The vertical singlet–triplet gap of acetanilide, by partitioning

Acetanilide, C₈H₉NO, has the SMILES CC(=O)Nc1ccccc1, whose order numbers its heavy atoms. Its heavy atoms are held planar, with these (x, y, z) in Å and their images under x → −x: C1 (0, 0.48, −3.45), C2 (0, −0.31, −2.15), O3 (0, −1.53, −2.13), N4 (0, 0.48, −1.02), C5 (0, 0.10, 0.34), C6 (0, 1.13, 1.29), C7 (0, 0.84, 2.65), C8 (0, −0.49, 3.09), C9 (0, −1.51, 2.14), C10 (0, −1.23, 0.77), H on C1 (0, −0.22, −4.28), H on C1 (0.89, 1.12, −3.52). The other hydrogens lie on the outer bisectors, with N–H = 1.01 Å and C–H = 1.09 Å. π means odd in x. Ĥ is the Coulomb Hamiltonian of 8 of its 12 valence π electrons (64 electrons in all are frozen) in 8 orbitals: π₃² π₄² π₅² π₆² of Hartree–Fock (RHF) in 6-31G, and the lowest 4 of the 5 virtual π combinations closest to the STO-3G space. Its rounded integrals define a finite-basis problem, not the continuum one. Energies are in mEh, with totals counted from E(RHF) = −437.344 Eh. The Fock levels are π₃ −501 (23% on O3), π₄ −437, π₅ −337, π₆ −306 (27% on C8), π₇ 208 (27% on C2), π₈ 233 (27% on C7), π₉ 277 (30% on C2) and π₁₀ 462. Percentages are uncertified weights of orbitals on atoms and, below, of vectors in excitations i → a of the RHF determinant (only the largest are listed). The active orbitals are then relaxed to minimize the mean energy of the two states below (CASSCF), and keep their names.

Bound G = E(triplet) − E(singlet) between the lowest states of each spin in these orbitals (labels in Cs), from growing sets of perturbatively selected configurations. Bounds are rounded outwards. Widths are taken from the printed bounds; other table entries, intermediate steps and diagnostics use unrounded values.

As an exception, the bounds on G come from the printed bounds on the two energies. The Ritz bound U is rounded up.

Each set starts from the heaviest configuration in its spin's lowest state, as found by an untimed diagonalization. The kept configurations give a Ritz bound U, with residual r. Replacing Ĥ's block among the others by anything smaller gives a lower bound, as a small Schur complement. Two choices are a flat floor q, and a scaled diagonal U + κ(D − U), with D each configuration's mean energy. The best q and κ are found from that whole block, and proved by Cholesky factorizations. For small r, the scaled bound is usually about U − e₂/κ, where e₂ = Σr²/(D − U) is the second-order correction.

The singlet (1764 ¹A′ states) starts from RHF's occupations. Its largest second-order terms are 11.3 (π₅² → π₈²), 8.41 (π₅ π₆ → π₇ π₈) and 5.13 (π₅ π₆ → π₈ π₉). With a residual norm of 249.88 and q = 105, the flat bound is 53.49 − √(51.51² + 249.88²) ≈ −201.7.
kept | ms | U | ‖r‖ | q | flat bound | e₂ | κ | scaled bound | state that limits κ
1 | 1400 | 2.0 | 250 | 105 | −201.7 | 74.8 | 0.20 | −175.9 | 33% π₆ → π₈
6 | 1400 | −22.4 | 226 | 105 | −201.0 | 50.7 | 0.24 | −161.5 | 32% π₆ → π₈
28 | 1500 | −60.9 | 152 | 105 | −175.6 | 19.0 | 0.28 | −128.2 | 29% π₆ → π₈
108 | 1500 | −78.5 | 83.4 | 108 | −133.3 | 4.27 | 0.31 | −94.9 | 29% π₆ → π₈
313 | 1400 | −82.4 | 45.7 | 181 | −93.9 | 1.15 | 0.47 | −85.2 | 31% π₆ → π₈
795 | 2700 | −83.73 | 13.0 | 378 | −84.17 | 0.0826 | 0.58 | −83.89 | 2.6% π₃ π₄ π₅ → π₇ π₉ π₁₀
With 313 kept, the scaled bound is 1.4 under the uncertified −83.826, and the flat one 10. Plain U − e₂ is no bound: with 1 kept it gives −72.8, above that −83.826.

The triplet (2352 ³A′ states) starts from π₅ → π₈. Left outside is a state that is 59% π₆ → π₇, too low for a useful κ. With a residual norm of 249.97 and q = 80, the flat bound is 131.41 − √(51.41² + 249.97²) ≈ −123.8.
kept | ms | U | ‖r‖ | q | flat bound | e₂ | κ | scaled bound | state that limits κ
1 | 1700 | 182.9 | 250 | 80 | −123.8 | – | – | – | 59% π₆ → π₇
7 | 2100 | 158.0 | 234 | 154 | −90.0 | – | – | – | 59% π₅ → π₇
40 | 3100 | 126.4 | 220 | 155 | −107.6 | 50.9 | 0.09 | −74.7 | 52% π₅ → π₇
133 | 3000 | 79.6 | 134 | 238 | −26.5 | 14.0 | 0.28 | 9.2 | 17% π₅ → π₁₀
403 | 3300 | 64.5 | 66.7 | 281 | −0.5 | 2.91 | 0.36 | 24.9 | 13% π₅ π₆ → π₇²
1059 | 6200 | 61.35 | 23.3 | 474 | 54.41 | 0.309 | 0.54 | 60.71 | 2.8% π₄ π₅² π₆ → π₇ π₈ π₉ π₁₀
With 403 kept, the scaled bound is 36 under the uncertified 61.017, and the flat one 62. Plain U − e₂ is no bound: with 40 kept it gives 75.5, above that 61.017. Ignoring the signs outside the kept 403, as Gershgorin's discs do, would cut κ from 0.36 to −1.23.

Row by row, with the better lower bound, G lies in [−125.8, 358.8], [−67.6, 319.5], [−13.8, 254.6], [87.7, 174.5], [107.3, 149.7] and [144.44, 145.24]. The last is [3.930, 3.953] eV, with a width of 0.55% of the uncertified |G| = 144.8 mEh. In this space the singlet is lower, as row 4 is the first to show.